Temple's bound as a function of the coupling for a three-term power-law potential in three dimensions

(a) A particle in three dimensions has H = −∇² + V with V = −2/r + gP and P = 2r² − r (ħ²/2m = 1). E₀ is its lowest energy. Enclose E₀ by explicit functions of a small g ≥ 0.
(b) As in (a), with V = −4/r + gP.

Bounds are rounded outwards (lower ones down, upper ones up). Percentage gaps come from the rounded numbers as printed.

(a) The ground state has no node, so work among radial states. Here ∇²ψ = ψ″ + 2ψ′/r, with weight r².

At g = 0, φ = e^(−r) has energy −1 and the next level is −1/4. As
  P + 1/8 = 2r² − r + 1/8 = 2(r − 1/4)² ≥ 0
the next level stays at or above −1/4 − g/8. Averaging over the normalized φ², ⟨rⁿ⁺¹⟩/⟨rⁿ⟩ = (n + 3)/2, so ⟨r⟩ = 3/2, ⟨r²⟩ = 3, ⟨r³⟩ = 15/2, ⟨r⁴⟩ = 45/2, ⟨r⁵⟩ = 315/4, ⟨r⁶⟩ = 315, ⟨r⁷⟩ = 2835/2, ⟨r⁸⟩ = 14175/2, ⟨r⁹⟩ = 155925/4 and ⟨r¹⁰⟩ = 467775/2. Then
  ⟨P⟩ = ⟨2r² − r⟩ = 6 − 3/2 = 9/2
  ⟨P²⟩ = ⟨4r⁴ − 4r³ + r²⟩ = 90 − 30 + 3 = 63
so for g < 6/37, Temple's inequality puts E₀ between η = 9g/2 − 1 and η − (171/4)g²/(3/4 − 37g/8).

The state ψ = (1 + gh)φ with h = −r³/3 − 3r²/4 + 19/4 has ⟨h⟩ = 0 and cancels the first order, leaving (H − η)ψ = g²Rφ with R = (P − 9/2)h = −2r⁵/3 − 7r⁴/6 + 9r³/4 + 103r²/8 − 19r/4 − 171/8. Here
  ⟨h²⟩ = ⟨r⁶/9 + r⁵/2 + 9r⁴/16 − 19r³/6 − 57r²/8 + 361/16⟩ = 35 + 315/8 + 405/32 − 95/4 − 171/8 + 361/16 = 2063/32
  ⟨R⟩ = ⟨−2r⁵/3 − 7r⁴/6 + 9r³/4 + 103r²/8 − 19r/4 − 171/8⟩ = −105/2 − 105/4 + 135/8 + 309/8 − 57/8 − 171/8 = −207/4
  ⟨hR⟩ = ⟨2r⁸/9 + 8r⁷/9 + r⁶/8 − 439r⁵/48 − 1307r⁴/96 + 171r³/8 + 1235r²/16 − 361r/16 − 3249/32⟩ = 1575 + 1260 + 315/8 − 46095/64 − 19605/64 + 2565/16 + 3705/16 − 1083/32 − 3249/32 = 33669/16
  ⟨R²⟩ = ⟨4r¹⁰/9 + 14r⁹/9 − 59r⁸/36 − 269r⁷/12 − 895r⁶/48 + 4681r⁵/48 + 12433r⁴/64 − 437r³/2 − 16891r²/32 + 3249r/16 + 29241/64⟩ = 103950 + 121275/2 − 92925/8 − 254205/8 − 93975/16 + 491505/64 + 559485/128 − 6555/4 − 50673/32 + 9747/32 + 29241/64 = 15988833/128
So the squared norm is N = 1 + 2063g²/32, and the form of H − η is q = 33669g³/16 − 207g²/4. With Δ = 3/4 − 37g/8, Temple's inequality reads (Δq − g⁴⟨R²⟩)/(ΔN − q) ≤ E₀ − η ≤ q/N while ΔN > q, that is
  (−621g²/16 + 116325g³/64 − 8617293g⁴/64)/(3/4 − 37g/8 + 12813g²/128 − 615035g³/256) ≤ E₀ − η ≤ (33669g³/16 − 207g²/4)/(1 + 2063g²/32)
Both sides start with the second-order term −207g²/4.

The earlier formula gives the better lower bound at g = 1/58. At three couplings, the best bounds on E₀ and their gap as a share of the second-order term are
g | lower | upper | numerical (uncertified) | size of that term | gap
1/291 | −0.9850848 | −0.9850614 | −0.9850778 | 0.000611 | 3.8%
1/116 | −0.96465 | −0.96369 | −0.96418 | 0.00385 | 25%
1/58 | −0.9414 | −0.9269 | −0.9324 | 0.0154 | 94%

(b) At g = 0, φ = e^(−2r) has energy −4 and the next level is −1. As
  P + 1/8 = 2r² − r + 1/8 = 2(r − 1/4)² ≥ 0
the next level stays at or above −1 − g/8. Averaging over the normalized φ², ⟨rⁿ⁺¹⟩/⟨rⁿ⟩ = (n + 3)/4, so ⟨r⟩ = 3/4, ⟨r²⟩ = 3/4, ⟨r³⟩ = 15/16, ⟨r⁴⟩ = 45/32, ⟨r⁵⟩ = 315/128, ⟨r⁶⟩ = 315/64, ⟨r⁷⟩ = 2835/256, ⟨r⁸⟩ = 14175/512, ⟨r⁹⟩ = 155925/2048 and ⟨r¹⁰⟩ = 467775/2048. Then
  ⟨P⟩ = ⟨2r² − r⟩ = 3/2 − 3/4 = 3/4
  ⟨P²⟩ = ⟨4r⁴ − 4r³ + r²⟩ = 45/8 − 15/4 + 3/4 = 21/8
so for g < 24/7, Temple's inequality puts E₀ between η = 3g/4 − 4 and η − (33/16)g²/(3 − 7g/8).

The state ψ = (1 + gh)φ with h = −r³/6 − r²/8 + 1/4 has ⟨h⟩ = 0 and cancels the first order, leaving (H − η)ψ = g²Rφ with R = (P − 3/4)h = −r⁵/3 − r⁴/12 + r³/4 + 19r²/32 − r/4 − 3/16. Here
  ⟨h²⟩ = ⟨r⁶/36 + r⁵/24 + r⁴/64 − r³/12 − r²/16 + 1/16⟩ = 35/256 + 105/1024 + 45/2048 − 5/64 − 3/64 + 1/16 = 407/2048
  ⟨R⟩ = ⟨−r⁵/3 − r⁴/12 + r³/4 + 19r²/32 − r/4 − 3/16⟩ = −105/128 − 15/128 + 15/64 + 57/128 − 3/16 − 3/16 = −81/128
  ⟨hR⟩ = ⟨r⁸/18 + r⁷/18 − r⁶/32 − 41r⁵/192 − 41r⁴/768 + r³/8 + 11r²/64 − r/16 − 3/64⟩ = 1575/1024 + 315/512 − 315/2048 − 4305/8192 − 615/8192 + 15/128 + 33/256 − 3/64 − 3/64 = 3177/2048
  ⟨R²⟩ = ⟨r¹⁰/9 + r⁹/18 − 23r⁸/144 − 7r⁷/16 + 25r⁶/192 + 89r⁵/192 + 265r⁴/1024 − 25r³/64 − 41r²/256 + 3r/32 + 9/256⟩ = 51975/2048 + 17325/4096 − 36225/8192 − 19845/4096 + 2625/4096 + 9345/8192 + 11925/32768 − 375/1024 − 123/1024 + 9/128 + 9/256 = 724365/32768
So the squared norm is N = 1 + 407g²/2048, and the form of H − η is q = 3177g³/2048 − 81g²/128. With Δ = 3 − 7g/8, Temple's inequality reads (Δq − g⁴⟨R²⟩)/(ΔN − q) ≤ E₀ − η ≤ q/N while ΔN > q, that is
  (−243g²/128 + 10665g³/2048 − 768843g⁴/32768)/(3 − 7g/8 + 2517g²/2048 − 28265g³/16384) ≤ E₀ − η ≤ (3177g³/2048 − 81g²/128)/(1 + 407g²/2048)
Both sides start with the second-order term −81g²/128.

The earlier formula gives the better lower bound at g = 1/3. At three couplings, the best bounds on E₀ and their gap as a share of the second-order term are
g | lower | upper | numerical (uncertified) | size of that term | gap
1/17 | −3.957844 | −3.957754 | −3.957817 | 0.00219 | 4.1%
1/7 | −3.9044 | −3.9012 | −3.9028 | 0.0129 | 25%
1/3 | −3.835 | −3.762 | −3.794 | 0.0703 | 104%